Adsorbed layer on the honeycomb lattice, with a hard core, V₃ and V₄

The infinite honeycomb lattice consists of the integer points (x, y) with x − y not divisible by 3, with metric R² = x² + xy + y². Each site has an occupation n = 0 or 1, and H = Σ V nᵢnⱼ, counting each pair once, with couplings labelled by symmetry class. No two particles may form a pair of class 1 or 2. The particles model adatoms on the threefold hollows of a close-packed layer, ignoring any lower symmetry of the substrate.

class | R² | example | pairs per site
1 | 1 | (1,0) to (0,1) | 3/2
2 | 3 | (2,0) to (0,1) | 3
3 | 4 | (−1,0) to (1,0) | 3/2
4 | 7 | (−2,0) to (0,1) | 3

Bound the least energy per site E₀ at each coverage θ from 0 to close packing, for (V₃, V₄) = (5, 1) and (8, −1).

With spatial averages θ = ⟨n⟩ and P = ⟨nᵢnⱼ⟩, the energy per site is E = (3/2)V₃P₃ + 3V₄P₄. An inequality that holds in every state of a small cluster can be averaged over all the cluster's symmetry images. That makes it a linear constraint on these moments in any configuration, periodic or not. Below, a, b, c, … are the values on a cluster's sites, in order, and brackets give the classes of their pairs. Coexisting domains of two structures attain the chord between their points (θ, E). Kanamori's method proves a chord to be E₀ by writing E minus the chord as a sum of nonnegative terms.

For (5, 1), E = (15/2)P₃ + 3P₄. A search of periodic cells suggests these structures, with moments (θ, P₃, P₄):
I: the empty lattice; (0, 0, 0); E = 0
II: particles only at (1,0), with periods (3,0), (0,3) (6-site √3×√3 cell); (1/6, 0, 0); E = 0
III: particles only where 4x − y ≡ 1, 11 mod 12 (8-site cell); (1/4, 1/6, 1/12); E = 3/2

Chord I–II is exact, as E = (15/2)P₃ + 3P₄ ≥ 0.
On the 6-site cluster a (1,−1), b (1,0), c (2,0), d (−1,1), e (0,1), f (0,2) [ab, ac, ae, bc, bd, be, bf, ce, de, df, ef excluded; ad, cf in class 3; af, cd in 4], the integer N = a+b+c+d+e+f has ⟨N⟩ = 6θ and ⟨N²⟩ = 6θ + 4P₃ + 4P₄, so (N−1)(N−2) ≥ 0 gives L₁ = 1 − 6θ + 2P₃ + 2P₄ ≥ 0.
On the regular hexagon a (1,0), b (2,0), c (0,1), d (2,1), e (0,2), f (1,2) [ab, ac, ad, ae, bc, bd, bf, ce, cf, de, df, ef excluded; af, be, cd in 3], N = a+b+c+d+e+f has ⟨N⟩ = 6θ and ⟨N²⟩ = 6θ + 6P₃, so (N−1)(N−2) ≥ 0 gives L₂ = 1 − 6θ + 3P₃ ≥ 0.
Chord II–III is exact, as E − (18θ − 3) = (3/2)L₁ + (3/2)L₂ ≥ 0.
On (−1,0), (1,0), (0,2) [bc excluded; ab in 3; ac in 4], (b+c−a)(b+c−a−1) ≥ 0 gives L₃ = θ − P₃ − P₄ ≥ 0.
Also 1/4 − θ = (1/4)L₁ + (1/2)L₃, so III is close-packed.

So at chemical potential μ the ground state has θ = 1/6 for 0 < μ < 18. A linear program at fixed θ also bounds E₀, starting from the range that the one-site moment leaves each term alone (Fréchet's inequalities). The table gives its bound at the θ of II and III as larger clusters are admitted, and the worst gap there, relative to |E| = 3/2 of III.

θ | 1/6 | 1/4 | gap
each term alone (Fréchet) | 0 | 0 | 100%
plus L on ≤ 3 sites | 0 | 0 | 100%
plus L on ≤ 6 sites | 0 | 3/2 | 0

For (8, −1), E = 12P₃ − 3P₄. The candidates are:
I: θ = 0, E = 0
IV: particles only where 4x − y ≡ 1, 8 mod 18 (12-site cell); (1/6, 0, 1/12); E = −1/4
III: θ = 1/4, E = 7/4

On a (1,0), b (0,1), c (3,1), d (0,2) [ab, ad, bd excluded; ac, cd in 4; bc in a further class 5, with R² = 9], N = a+b−c+d has ⟨N⟩ = 2θ and ⟨N²⟩ = 4θ − 4P₄ − 2P₅, so N(N−1) ≥ 0 gives θ − 2P₄ − P₅ ≥ 0. On a (1,−1), b (−1,0), c (2,0), d (0,2) [ab, ac excluded; cd in 3; ad, bd in 4; bc in 5], N = a+b+c−d has ⟨N⟩ = 2θ and ⟨N²⟩ = 4θ − 2P₃ − 4P₄ + 2P₅, so N(N−1) ≥ 0 gives θ − P₃ − 2P₄ + P₅ ≥ 0. Adding these two cancels P₅ and leaves L₄ = 2θ − P₃ − 4P₄ ≥ 0.
Chord I–IV is exact, as E + (3/2)θ = (3/4)L₄ + (51/4)P₃ ≥ 0.
Chord IV–III is exact, as E − (24θ − 17/4) = (17/4)L₂ + (3/4)L₄ ≥ 0.
So θ = 1/6 for −3/2 < μ < 24.

The searches whose results were kept took 0.1 s, with candidate clusters and inequalities already listed.